Is there a gap in a qutrit chain with the moves 01 ↔ 12 and 20 ↔ 21?

Each site of an infinite chain has the states |0⟩, |1⟩, |2⟩, and H = Σhᵢ, where hᵢ acts on 2 consecutive sites as P₁ + P₂, with orthogonal projectors on
P₁: |01⟩ − 2|12⟩
P₂: 2|20⟩ − 3|21⟩
Bound Δ, the infimum of the positive spectrum over all finite defects and domain walls between zero-energy states.

All bounds are rounded outwards (lower ones down, upper ones up). The percentage width comes from the printed bounds.

Up to period 3, the repeating patterns on which no term acts are 0, 1 and 2.

Upper bounds. H maps a finite defect in such patterns only to other shapes and positions of it, and any positive level among these is at least Δ (z is the Bloch phase per step, tried at ±1). A search of hundreds of defects for low levels gave these examples:
- …000 1 222… only hops, in steps of 1. On it 5H = 5 − 2z − 2z⁻¹. At z = 1 this is 1/5.
- …111 2 000…, …111 01 000…, …111 21 000… and …111 011 000… form a closed class, which stays in place. On it 65H = [[72,−26,−30,0], [−26,13,0,0], [−30,0,97,−26], [0,0,−26,13]]. Here there is 1 zero mode, and the next level is (5 − 2√5)/5 ≤ 0.1056.
- …111 200001 000… belongs to a closed class of 40 shapes, which stays in place. Here there is 1 zero mode, and the next level is at most 0.03399.
- …111 2010 222… reaches more than 1000 shapes. Keeping 3, 10, 40, 200, 1000 of them, always adding the narrowest neighbour (widths up to 4, 5, 6, 16, 66), and minimizing ⟨H²⟩/⟨H⟩, which ignores zero modes, gives Δ ≤ 1.08, 0.0970, 0.0306, 0.0277, 0.0277.

On 3 sites, h₁+h₂ splits the strings on which it acts into connected classes:
001 012 122: [[1,−2,0], [−2,5,−2], [0,−2,4]]/5, eigenvalues 0, 3/5, 7/5
010 011 120 121: [[13,0,−26,0], [0,13,0,−26], [−26,0,72,−30], [0,−26,−30,97]]/65, characteristic polynomial x(x − 1)(5x² − 10x + 1), eigenvalues 0, (5 − 2√5)/5, 1, (5 + 2√5)/5
020 021 (and 3 more with this spectrum): [[4,−6], [−6,9]]/13, eigenvalues 0, 1
201 202 211 212: [[33,0,−30,−26], [0,20,0,−30], [−30,0,45,0], [−26,−30,0,97]]/65, characteristic polynomial x(x − 1)(13x² − 26x + 5), eigenvalues 0, (13 − 2√26)/13, 1, (13 + 2√26)/13

Lower bounds. Let εₘ be the least nonzero level of m consecutive terms with open ends. Terms more than 1 apart commute, so their products are ≥ 0, and ‖h‖ ≤ 1. Squaring the block and adding its translates, as Knabe did, then gives Δ ≥ (mεₘ − 1)/(m − 1), which no length below makes positive. More flexibly, a semidefinite program makes Σᵢⱼhᵢhⱼ/(m − |i − j|) − γΣhᵢ/m + Y⊗1 − 1⊗Y ≥ 0 on the block, where Y acts on the excited states of m − 1 terms, within each class of strings that they connect. Over all translates Y cancels and only distant products are missing, so H² ≥ γH and Δ ≥ γ.
m | largest matrix | εₘ ≥ | in the class of | unknowns in Y | γ | seconds
2 | 4 | 0.1055 | 010 | 2 | fails (≈ −0.68) | 0.02
3 | 8 | 0.0451 | 0101 | 19 | fails (≈ −0.13) | 0.04
4 | 16 | 0.0367 | 01001 | 128 | fails (≈ −0.0053) | 0.1
5 | 32 | 0.0330 | 010101 | 758 | 0.0113 | 1
6 | 64 | 0.0291 | 0101001 | 4234 | 0.0192 | 25
7 | 128 | 0.0280 | 01010001 | – | not run | 0.5

What mattered at m = 5. Each version of that inequality is limited by a worst block state (uncertified), whose products at distance 0, 1, … add up to about the best γ, in units of its energy. With Y = 0 it has 17, 31, 28, 19, 5% of its energy on successive terms (averaged over degenerate states), whereas Y forces equal shares.
version | % of its energy in the leading parts of h | products by distance | γ
Y = 0 | P₁: 51, P₂: 49 | 1.000, −1.249, 0.083, 0.004, ≈0 | none
no products beyond distance 1 | P₂: 50, P₁: 50 | 1.000, −1.255 | none
full | P₁: 51, P₂: 49 | 1.0000, −1.1363, 0.1419, 0.0050, 0.0007 | 0.0113

So 0.0192 ≤ Δ ≤ 0.0277, a width of 31% of the upper bound.